# Second-order perturbation theory made rigorous with dressed annihilators: one C–N σ bond and two lone pairs of cytosine

Cytosine (C₄H₅N₃O, SMILES Nc1cc[nH]c(=O)n1, with its heavy atoms numbered from the left). Bond lengths in Å: N1–C2 1.35. We keep 6 electrons in 4 localized RHF/6-31G orbitals, and freeze the other 52. Filled in the mean field: 1 = sp(N8), 2 = σ(N1–C2), 3 = p(N1). Empty: 4 = σ*(N1–C2).

H = Σ h_pq E_pq + ½ Σ (pq|rs) (E_pq E_rs − δ_qr E_ps), where E_pq = a†_p↑ a_q↑ + a†_p↓ a_q↓. It is defined by these rounded integrals, in millihartree, with h_pq = h_qp and (pq|rs) = (qp|rs) = (rs|pq). Any others are zero.
h11 = −2261, h22 = −3407, h33 = −2599, h44 = −2136, h12 = −6, h14 = 34, h24 = −177
(11|11) = 735, (11|22) = 278, (11|33) = 234, (11|44) = 294, (22|22) = 792, (22|33) = 560, (22|44) = 715, (33|33) = 596, (33|44) = 529, (44|44) = 702
(12|12) = 2, (13|13) = 1, (14|14) = 9, (23|23) = 58, (24|24) = 169, (34|34) = 26
(11|12) = 6, (11|14) = 50, (11|24) = −31, (22|12) = −15, (22|14) = −28, (22|24) = 44, (33|12) = −14, (33|14) = −21, (33|24) = 110, (44|12) = −11, (44|14) = −27, (44|24) = 17
(12|14) = 1, (12|24) = −12, (13|23) = −4, (13|34) = −2, (14|24) = −6, (23|34) = 24

Proved bounds are rounded outwards, and the gaps between them come from the printed numbers. Means, estimates and other approximate numbers below are rounded one at a time, so a list of them can miss its exact total in the last digit, and one that shows as zero may just be small.

The aim is to bound the lowest energy E of 6 electrons from below. The plan, which follows Hastings, is to square operators that annihilate the ground state to first order in the repulsion. Write E12 for E_pq with p = 1 and q = 2, n1 = E11, T12 = E12 + E21, a1 = a_1↑ and |A|² = A†A.

## Normal order about the mean field

The mean-field determinant Φ = |2220⟩ has the energy −10245, which is worked out below. Let i and j run over its filled orbitals and a and b over its empty ones, and count holes and excited electrons by x1 = 2 − n1, x2 = 2 − n2, x3 = 2 − n3 and x4 = n4. Then
H = −10245 + F + V + V† + W,
where V = ½ Σ (ia|jb) E_ai E_bj excites two electrons:
V = 4.5 E41² − 6 E41E42 + 84.5 E42² + 13 E43²
W is the rest of the repulsion, written with operators X_pq (p ≤ q) that give zero on Φ: the de-excitations E_ia, the T_ij and T_ab, and δn_p, which is n_p less its value in Φ. It is Σ (pq|rs) X_pq† X_rs, with a factor ½ on each term in which neither X is a de-excitation. That leaves a one-electron operator F. It is the Fock operator, measured from Φ,
505 x1 + 999 x2 + 474 x3 + 736 x4 − 39 T12
less the self-repulsion that W gives to a single hole or excited electron, which is ½ Σ_k (ik|kj) or ½ Σ_c (ac|cb), summed over the orbitals on its own side:
F = 136 x1 + 573 x2 + 146.5 x3 + 385 x4 − 45.5 T12

## A trial state

H is small enough to diagonalize numerically, so we use the ground state and its energy to choose a short trial state, allowing up to seven configurations and 26 determinants in all. For an upper bound, mix these configurations, where |2220⟩ means a†_1↑ a†_1↓ a†_2↑ a†_2↓ a†_3↑ a†_3↓ acting on the vacuum, and so on:
φ1 = |2220⟩
φ2 = |2022⟩
The determinant |2220⟩ has the energy −2·2261 − 2·3407 − 2·2599 + 735 + 792 + 596 + 4·278 + 4·234 + 4·560 − 2·2 − 2·1 − 2·58 = −10245. By the Slater–Condon rules, the lower triangle of ⟨φi|H + 10245|φj⟩ is
φ1: 0
φ2: 169, 2442
Take ψ = 100 φ1 − 7 φ2. Then ⟨ψ|H + 10245|ψ⟩ = −116942 and ⟨ψ|ψ⟩ = 10049, so E ≤ −10245 − 116942/10049 ≤ −10256.6.

For comparison, second-order perturbation theory lowers the energy by Σ (ia|jb)(2 (ia|jb) − (ib|ja))/(ε_a + ε_b − ε_i − ε_j). With the diagonal of the Fock matrix as ε, and one term for each set of orbitals, that is 81/2482 + 72/2976 + 28561/3470 + 676/2420 ≈ 8.6. It is an estimate, and not a bound in either direction.

## Dropping the rest of the repulsion

W gives zero on Φ, so dropping it costs nothing at first order. But it has to be nonnegative, and the factor ½, or the rounding of the integrals, can spoil that. Add a little of some |X|², and pay for that out of F, using |E_ia|² ≤ x_i + x_a, δn_p² ≤ 2 x_p, and T_pq² ≤ 2 x_p + 2 x_q for two filled or two empty orbitals. Where W has some to spare, it can give to F instead, because an integer q has q² ≥ ±q. We tune these amounts numerically for the best bound, together with the weights of the squares in the next section.

Since the δn add up to zero, δn4 can be eliminated, and an exact Cholesky factorization of the coefficients then shows that
W + T12² + 7|E14|² − 25 δn2² ≥ 0.
The terms after W are at most 9 x1 − 23 x2 + 7 x4, which comes out of F.

## Dressing the annihilators

To first order the ground state is (1 − ½ Σ t_iajb E_ai E_bj) Φ, for some amplitudes t. To that order it is annihilated by a_a + θ_a and by a_i† + θ_i, where
θ_a = Σ t_iajb a_i E_bj (summed over i, j, b) and θ_i = −Σ t_iajb a_a† E_bj (summed over a, j, b).
Square each of these with a weight w_p, and add its partner w_p |θ_p†|², and the same for spin down. The squares contain w_p x_p, which comes out of F. Their cross terms add up to exactly V + V† if
t_iajb = (ia|jb)/(w_i + w_a + w_j + w_b).
What remains is the anticommutator w_p (θ†θ + θθ†), in which the partner has cancelled the terms with six fermion operators. To bound it, expand θ = Σ c_m m, where each m is a different product of three operators that create holes or excited electrons. Each m†m + mm† is at most 1. If m and m′ have no factor in common, m† anticommutes with m′. If they share one or two factors, their cross terms are at most ½ |c c′| or |c c′| times the number of holes and excited electrons in the spin orbitals that they don't share.

The constants add up to the second-order formula with w_a in place of ε_a and −w_i in place of ε_i, so the weights should be as large as F allows. Its coefficients of x, after paying for W, are (127, 596, 146.5, 378). There are as many holes as excited electrons, so a chemical potential can move any amount from one side to the other. Only the sums w_i + w_a matter, and the tightest limit is about w1 + w4 ≤ 505. It can be worth exceeding a limit, but then the leftover one-electron operator goes negative, and that is paid for below. To avoid that, some must also be kept back for the cross terms, and a term b T_pq between two filled or two empty orbitals needs the amounts kept back from them to have a product of about b² or more. We alternate between tuning and adjusting what is kept back for the cross terms, and stop after three adjustments. Tuning the weights numerically, together with the changes to W, gives
w1 = 159, w2 = 801, w3 = 364, w4 = 159
The second-order formula then gives 81/636 + 72/1278 + 28561/1920 + 676/1046 ≈ 15.7.
With Σ for the sum over the two spins, and rounding up,
θ1 = −(9/636) a4†E41 + (6/1278) a4†E42
159 Σ (θ1†θ1 + θ1θ1†) ≤ 0.1 + 0.1 x1 + 0.1 x2
θ2 = (6/1278) a4†E41 − (169/1920) a4†E42
801 Σ (θ2†θ2 + θ2θ2†) ≤ 12.5 + 0.4 x1 + 0.4 x2
θ3 = −(26/1046) a4†E43
364 Σ (θ3†θ3 + θ3θ3†) ≤ 0.5
θ4 = (9/636) a1E41 − (6/1278) a1E42 − (6/1278) a2E41 + (169/1920) a2E42 + (26/1046) a3E43
159 Σ (θ4†θ4 + θ4θ4†) ≤ 2.8 + 0.5 x1 + 0.8 x2 + 0.5 x3

Subtracting all this leaves the one-electron operator
−33 x1 − 206.3 x2 − 218 x3 + 219 x4 − 45.5 T12
It is zero in Φ. Filling the lowest eigenvectors of its matrix, with their eigenvalues bounded in exact arithmetic, shows that it is never below 0. Hence
E ≥ −10245 − 0.1 − 12.5 − 0.5 − 2.8 = −10260.9

The lower bound is at most 4.3 below the upper bound. Evaluating each nonnegative part in ψ shows where that slack lies.

| part | slack |
| --- | --- |
| the squares of the dressed operators | 1.4 |
| their partners | 0.1 |
| the bounds on the anticommutators | 0.2 |
| the dropped W, and the bounds on the terms added to it | 2.4 |
| the leftover one-electron operator | 0.1 |
| rounding of the total and of the rows above | 0.1 |

## Dressing the de-excitations too

The squares would vanish on the ground state, to first order, if their amplitudes were right. But moving the pair from 2 to 4 has t ≈ 0.088, against 0.070 in ψ, because its denominator is too small. The dropped W contains (ia|ia) |E_ia|², which repels the state in which both electrons have moved from i to a. So keep a part k |E_ia|² back from W, and dress it as well. Between the occupations (2, 0) and (0, 2) of i and a, |E_ia|² + t (E_ai² + E_ia²) + 2t² is at least the square 2 (t, 1)ᵀ(t, 1), and elsewhere it is nonnegative. That adds 2k to the denominator D = 2 w_i + 2 w_a of this one amplitude. If all of K = (ia|ia) could be kept, the gain would be K²/D − K²/(D + 2K).

| i → a | K | D | estimated gain |
| --- | --- | --- | --- |
| 1 → 4 | 9 | 636 | 0.0 |
| 2 → 4 | 169 | 1920 | 2.2 |
| 3 → 4 | 26 | 1046 | 0.0 |

But the more is kept, the more it costs to keep the rest of W nonnegative. In this step we consider only the de-excitations whose estimated gains are over 8% of the largest, and at most the first four of those. Try it for 2 → 4. Tuning everything again gives k = 59 for 2 → 4.

Since the δn add up to zero, δn4 can be eliminated, and an exact Cholesky factorization of the coefficients then shows that
W − 59|E24|² + δn1² + 35 δn3² + 4 T12² + T13² + 8|E14|² − 16 δn2² ≥ 0.
Apart from those kept back, the terms after W are at most 20 x1 − 8 x2 + 72 x3 + 8 x4, which comes out of F.

The weights from the same tuning are
w1 = 158, w2 = 786, w3 = 293, w4 = 158
for which the second-order formula gives 81/632 + 72/1260 + 28561/2006 + 676/902 ≈ 15.2.
With the new denominators in the θ,
158 Σ (θ1†θ1 + θ1θ1†) ≤ 0.1 + 0.1 x1 + 0.1 x2
786 Σ (θ2†θ2 + θ2θ2†) ≤ 11.2 + 0.4 x1 + 0.4 x2
293 Σ (θ3†θ3 + θ3θ3†) ≤ 0.5
158 Σ (θ4†θ4 + θ4θ4†) ≤ 2.6 + 0.5 x1 + 0.8 x2 + 0.5 x3
59 (|E24|² + (169/2006)(E42² + E24²)) ≥ −0.9

Subtracting all this leaves the one-electron operator
−43 x1 − 206.3 x2 − 219 x3 + 219 x4 − 45.5 T12
It is zero in Φ. Filling the lowest eigenvectors of its matrix, with their eigenvalues bounded in exact arithmetic, shows that it is never below 0. Hence
E ≥ −10245 − 0.1 − 11.2 − 0.5 − 2.6 − 0.9 = −10260.3

The lower bound is at most 3.7 below the upper bound. Evaluating each nonnegative part in ψ shows where that slack lies.

| part | slack |
| --- | --- |
| the squares of the dressed operators | 1.3 |
| their partners | 0.1 |
| the bounds on the anticommutators | 0.1 |
| the dressed E24 | 0.1 |
| the dropped W, and the bounds on the terms added to it | 2.0 |
| the leftover one-electron operator | 0.1 |

## Result

So −10260.3 ≤ E ≤ −10256.6 is proved for this Hamiltonian. The window is 3.7 millihartree wide, against the 11.6 by which the upper bound lies below the mean-field determinant. Diagonalizing in floating point gives E ≈ −10257.0, which isn't part of the proof.

# The same method for one C–N σ bond and two lone pairs of cytosine with its N1–C2 bond stretched to 1.80 Å

Cytosine (C₄H₅N₃O, SMILES Nc1cc[nH]c(=O)n1, with its heavy atoms numbered from the left), with its N1–C2 bond stretched from 1.35 to 1.80 Å. We keep 6 electrons in 4 localized RHF/6-31G orbitals, and freeze the other 52. Filled in the mean field: 1 = sp(N8), 2 = σ(N1–C2), 3 = p(N1). Empty: 4 = σ*(N1–C2).

H = Σ h_pq E_pq + ½ Σ (pq|rs) (E_pq E_rs − δ_qr E_ps), where E_pq = a†_p↑ a_q↑ + a†_p↓ a_q↓. It is defined by these rounded integrals, in millihartree, with h_pq = h_qp and (pq|rs) = (qp|rs) = (rs|pq). Any others are zero.
h11 = −2166, h22 = −2673, h33 = −2359, h44 = −2145, h12 = −13, h14 = 36, h24 = −198
(11|11) = 733, (11|22) = 255, (11|33) = 200, (11|44) = 288, (22|22) = 601, (22|33) = 484, (22|44) = 581, (33|33) = 624, (33|44) = 468, (44|44) = 609
(12|12) = 3, (13|13) = 1, (14|14) = 17, (23|23) = 35, (24|24) = 173, (34|34) = 22
(11|12) = 6, (11|14) = 73, (11|24) = −45, (22|12) = −7, (22|14) = −36, (22|24) = 31, (33|12) = −19, (33|14) = −30, (33|24) = 140, (44|12) = −2, (44|14) = −35, (44|24) = −1
(12|24) = −21, (13|23) = −4, (13|34) = −3, (14|24) = −5, (23|34) = 23

The aim is to bound the lowest energy E of 6 electrons from below.

## Normal order about the mean field

The mean-field determinant Φ = |2220⟩ has the energy −8760, which is worked out below. Let i and j run over its filled orbitals and a and b over its empty ones, and count holes and excited electrons by x1 = 2 − n1, x2 = 2 − n2, x3 = 2 − n3 and x4 = n4. Then
H = −8760 + F + V + V† + W,
where V = ½ Σ (ia|jb) E_ai E_bj excites two electrons:
V = 8.5 E41² − 5 E41E42 + 86.5 E42² + 11 E43²
W is the rest of the repulsion, written with operators X_pq (p ≤ q) that give zero on Φ: the de-excitations E_ia, the T_ij and T_ab, and δn_p, which is n_p less its value in Φ. That leaves a one-electron operator F. It is the Fock operator, measured from Φ,
527 x1 + 632 x2 + 403 x3 + 317 x4 − 48 T12 + T14
less the self-repulsion that W gives to a single hole or excited electron, which is ½ Σ_k (ik|kj) or ½ Σ_c (ac|cb), summed over the orbitals on its own side:
F = 158.5 x1 + 312.5 x2 + 73 x3 + 12.5 x4 − 50.5 T12 + T14

## A trial state

H is small enough to diagonalize numerically, so we use the ground state and its energy to choose a short trial state, allowing up to seven configurations and 26 determinants in all. For an upper bound, mix these configurations, where |2220⟩ means a†_1↑ a†_1↓ a†_2↑ a†_2↓ a†_3↑ a†_3↓ acting on the vacuum, and so on:
φ1 = |2220⟩
φ2 = |2022⟩
φ3 = |2202⟩
The determinant |2220⟩ has the energy −2·2166 − 2·2673 − 2·2359 + 733 + 601 + 624 + 4·255 + 4·200 + 4·484 − 2·3 − 2·1 − 2·35 = −8760. By the Slater–Condon rules, the lower triangle of ⟨φi|H + 8760|φj⟩ is
φ1: 0
φ2: 173, 1130
φ3: 22, 35, 845
Take ψ = 50 φ1 − 7 φ2 − φ3. Then ⟨ψ|H + 8760|ψ⟩ = −66595 and ⟨ψ|ψ⟩ = 2550, so E ≤ −8760 − 66595/2550 ≤ −8786.1.

For comparison, second-order perturbation theory lowers the energy by Σ (ia|jb)(2 (ia|jb) − (ib|ja))/(ε_a + ε_b − ε_i − ε_j). With the diagonal of the Fock matrix as ε, and one term for each set of orbitals, that is 289/1688 + 50/1793 + 29929/1898 + 484/1440 ≈ 16.3.

## Dropping the rest of the repulsion

W gives zero on Φ, so dropping it costs nothing at first order. But it has to be nonnegative, and the factor ½, or the rounding of the integrals, can spoil that. Here T23² has the coefficient 17.5, |E34|² has 22 and each of their cross terms 23, whose square is more than the product. Add a little of some |X|², and pay for that out of F, using |E_ia|² ≤ x_i + x_a, δn_p² ≤ 2 x_p, and T_pq² ≤ 2 x_p + 2 x_q for two filled or two empty orbitals. Where W has some to spare, it can give to F instead, because an integer q has q² ≥ ±q.

Since the δn add up to zero, δn4 can be eliminated, and an exact Cholesky factorization of the coefficients then shows that
W + 21 δn3² + 9 T12² + T13² + 18|E14|² + 2 T23² + 7|E34|² − 8 δn2² − 37(δn2 + δn4)² ≥ 0.
Use (δn2 + δn4)² ≥ −x2 + x4. The terms after W are at most 38 x1 + 51 x2 + 55 x3 − 12 x4, which comes out of F.

## Dressing the annihilators

The constants add up to the second-order formula with w_a in place of ε_a and −w_i in place of ε_i, so the weights should be as large as F allows. Its coefficients of x, after paying for W, are (120.5, 261.5, 18, 24.5). Only the sums w_i + w_a matter, and the tightest limit is about w3 + w4 ≤ 42.5. It can be worth exceeding a limit, but then the leftover one-electron operator goes negative, and that is paid for below. Tuning the weights numerically, together with the changes to W, gives
w1 = 25, w2 = 233, w3 = 19, w4 = 19
The second-order formula then gives 289/88 + 50/296 + 29929/504 + 484/76 ≈ 69.2.
With Σ for the sum over the two spins, and rounding up,
θ1 = −(17/88) a4†E41 + (5/296) a4†E42
25 Σ (θ1†θ1 + θ1θ1†) ≤ 1.9 + 0.1 x1 + 0.1 x2
θ2 = (5/296) a4†E41 − (173/504) a4†E42
233 Σ (θ2†θ2 + θ2θ2†) ≤ 55.1 + 1.4 x1 + 1.4 x2
θ3 = −(22/76) a4†E43
19 Σ (θ3†θ3 + θ3θ3†) ≤ 3.2
θ4 = (17/88) a1E41 − (5/296) a1E42 − (5/296) a2E41 + (173/504) a2E42 + (22/76) a3E43
19 Σ (θ4†θ4 + θ4θ4†) ≤ 9.2 + 2.8 x1 + 3.6 x2 + 3.2 x3

Subtracting all this leaves the one-electron operator
91.2 x1 + 23.4 x2 − 4.2 x3 + 5.5 x4 − 50.5 T12 + T14
It is zero in Φ. Filling the lowest eigenvectors of its matrix, with their eigenvalues bounded in exact arithmetic, shows that it is never below −0.3. Hence
E ≥ −8760 − 1.9 − 55.1 − 3.2 − 9.2 − 0.3 = −8829.7

The lower bound is at most 43.6 below the upper bound.

| part | slack |
| --- | --- |
| the squares of the dressed operators | 29.2 |
| their partners | 1.2 |
| the bounds on the anticommutators | 0.6 |
| the dropped W, and the bounds on the terms added to it | 11.2 |
| the leftover one-electron operator | 1.4 |

We also tried keeping parts of |E24|² and |E34|² back from W and dressing them too, but tuning showed that little or nothing is worth keeping, so we stay with the simpler proof. For such a try we roughly estimate each de-excitation's gain, and take up to four, in the order of their orbitals, from those whose estimates are over 8% of the largest.

## Result

So −8829.7 ≤ E ≤ −8786.1 is proved for this Hamiltonian. The window is 43.6 millihartree wide, against the 26.1 by which the upper bound lies below the mean-field determinant. Diagonalizing in floating point gives E ≈ −8786.7, which isn't part of the proof.